Partition function of an Ising spin glass on a wheel of 10 spokes

Spins σ = ±1 on sites a to k have H = −ΣJσσ′ over 20 bonds.
J = 1: ab, ae, af, ag, ah, ai, bc, de, fg, gh, hi, jk
J = −1: ac, ad, aj, ak, bk, cd, ef, ij
Bound ln Z at kT = 1.

Bounds are rounded outwards (lower ones down, upper ones up), and the gaps between them come from the printed numbers.

As a trial state, keep only the tree ab, ag, ah, ai, aj, ak, cd, de, ef, fg. Correlations multiply along it, with t = tanh(1) = 0.7616, so the other bonds' J⟨σσ⟩ are: ac via gfed, −t⁵; ad via gfe, t⁴; ae via gf, −t³; af via g, t²; bc via agfed, t⁶; bk via a, t²; gh via a, t²; hi via a, t²; ij via a, t²; jk via a, t². Gibbs–Bogoliubov adds (6t² − t³ + t⁴ − t⁵ + t⁶)/T to 11 ln 2 + 10 ln cosh(1), so ln Z ≥ 15.276. Retuning the tree's correlations gives 17.016, with ai moving most, to 0.99.

If a random tree contains each bond with probability ρ, then H is the mean of tree models with couplings J/ρ, and convexity bounds ln Z from above. With the two trees
ae, ag, bc, bk, cd, ef, gh, hi, ij, jk
ab, ac, ad, af, ah, ai, aj, ak, de, fg
equally likely, ln Z ≤ 11 ln 2 + 10 ln cosh(2) ≤ 20.875. Over all 15,125 spanning trees, ρ is the effective resistance: 123/275 on ab, ac, ad, ae, af, ag, ah, ai, aj, ak; 152/275 on bc, bk, cd, de, ef, fg, gh, hi, ij, jk. That gives 20.891.

Any n sites can hold Σρ ≤ n − 1, and within that limit the best ρ evens out |J|/ρ. The densest part is the whole graph, with Σ|J| = 20 for ten tree bonds. So ln Z ≤ 11 ln 2 + 10 ln cosh(2) ≤ 20.875, whatever the signs.

Splitting Z by the relative signs of some spins merges them into one, which feels the sum of their fields. Each line bounds one branch's ln Z with its own best ρ, after any constant ΣJσσ′/T among the merged spins.
a = c: field 2b − 2d + e + f + g + h + i − j − k; −1 + 10 ln 2 + 9 ln cosh(19/9) ≤ 18.8242
a = −c: field e + f + g + h + i − j − k; 1 + 10 ln 2 + 7 ln cosh(13/7) + 2 ln cosh(1) ≤ 17.1156
a = c = e: field 2b − d + g + h + i − j − k; 9 ln 2 + 6 ln cosh(2) + 2 ln cosh(1) ≤ 15.0560
a = c = −e: field 2b − 3d + 2f + g + h + i − j − k; −2 + 9 ln 2 + ln cosh(3) + 7 ln cosh(15/7) ≤ 16.7914
a = −c = e: field d + g + h + i − j − k; 2 + 9 ln 2 + 5 ln cosh(9/5) + 3 ln cosh(1) ≤ 15.2088
a = −c = −e: field −d + 2f + g + h + i − j − k; 9 ln 2 + 6 ln cosh(2) + 2 ln cosh(1) ≤ 15.0560
a = c = e = i: field 2b − d + g + 2h − 2j − k; 1 + 8 ln 2 + 3 ln cosh(7/3) + 2 ln cosh(2) + 2 ln cosh(1) ≤ 15.012
a = c = e = −i: field 2b − d + g − k; −1 + 8 ln 2 + 2 ln cosh(2) + 5 ln cosh(1) ≤ 9.365
a = c = −e = i: field 2b − 3d + 2f + g + 2h − 2j − k; −1 + 8 ln 2 + ln cosh(3) + 6 ln cosh(7/3) ≤ 16.752
a = c = −e = −i: field 2b − 3d + 2f + g − k; −3 + 8 ln 2 + ln cosh(3) + 4 ln cosh(2) + 2 ln cosh(1) ≤ 11.023
a = −c = e = i: field d + g + 2h − 2j − k; 3 + 8 ln 2 + 4 ln cosh(2) + 3 ln cosh(1) ≤ 15.147
a = −c = e = −i: field d + g − k; 1 + 8 ln 2 + 7 ln cosh(1) ≤ 9.582
a = −c = −e = i: field −d + 2f + g + 2h − 2j − k; 1 + 8 ln 2 + 3 ln cosh(7/3) + 2 ln cosh(2) + 2 ln cosh(1) ≤ 15.012
a = −c = −e = −i: field −d + 2f + g − k; −1 + 8 ln 2 + 2 ln cosh(2) + 5 ln cosh(1) ≤ 9.365
The table sums Z over these branches and those of further splits, giving each its own retuned tree for the lower bound. The spins are picked greedily for the upper bound, in an untimed search. Gaps are relative to ln Z − 11 ln 2, which by enumeration is 9.533.
spins merged | ln Z ≥ | ln Z ≤ | gap | time
ac | 17.127 | 18.991 | 20% | 0.1 s
ace | 17.154 | 17.235 | 0.85% | 0.2 s
acei | 17.155 | 17.195 | 0.42% | 0.2 s
aceig | 17.156 | 17.177 | 0.22% | 0.4 s
aceigk | 17.157 | 17.158 | 0.010% | 0.07 s

Of ten rings of 3 bonds, abc, acd, ade and aef are frustrated; of ten rings of 4 bonds, acbk and aefg are frustrated. Enumeration gives the levels −16 (×2), −14 (×6), −12 (×14), −10 (×34), … and ln Z = 17.158. Bethe's choice ρ = 1 gives 16.300, which the bounds already show to be too low. At other temperatures, without branching, ln Z is bounded as follows.
T | tree ≥ | exact | reweighted ≤
4 | 8.08 | 8.29 | 8.83
2 | 10.11 | 10.40 | 11.97
1/2 | 32.74 | 32.75 | 40.70
1/4 | 64.69 | 64.69 | 80.70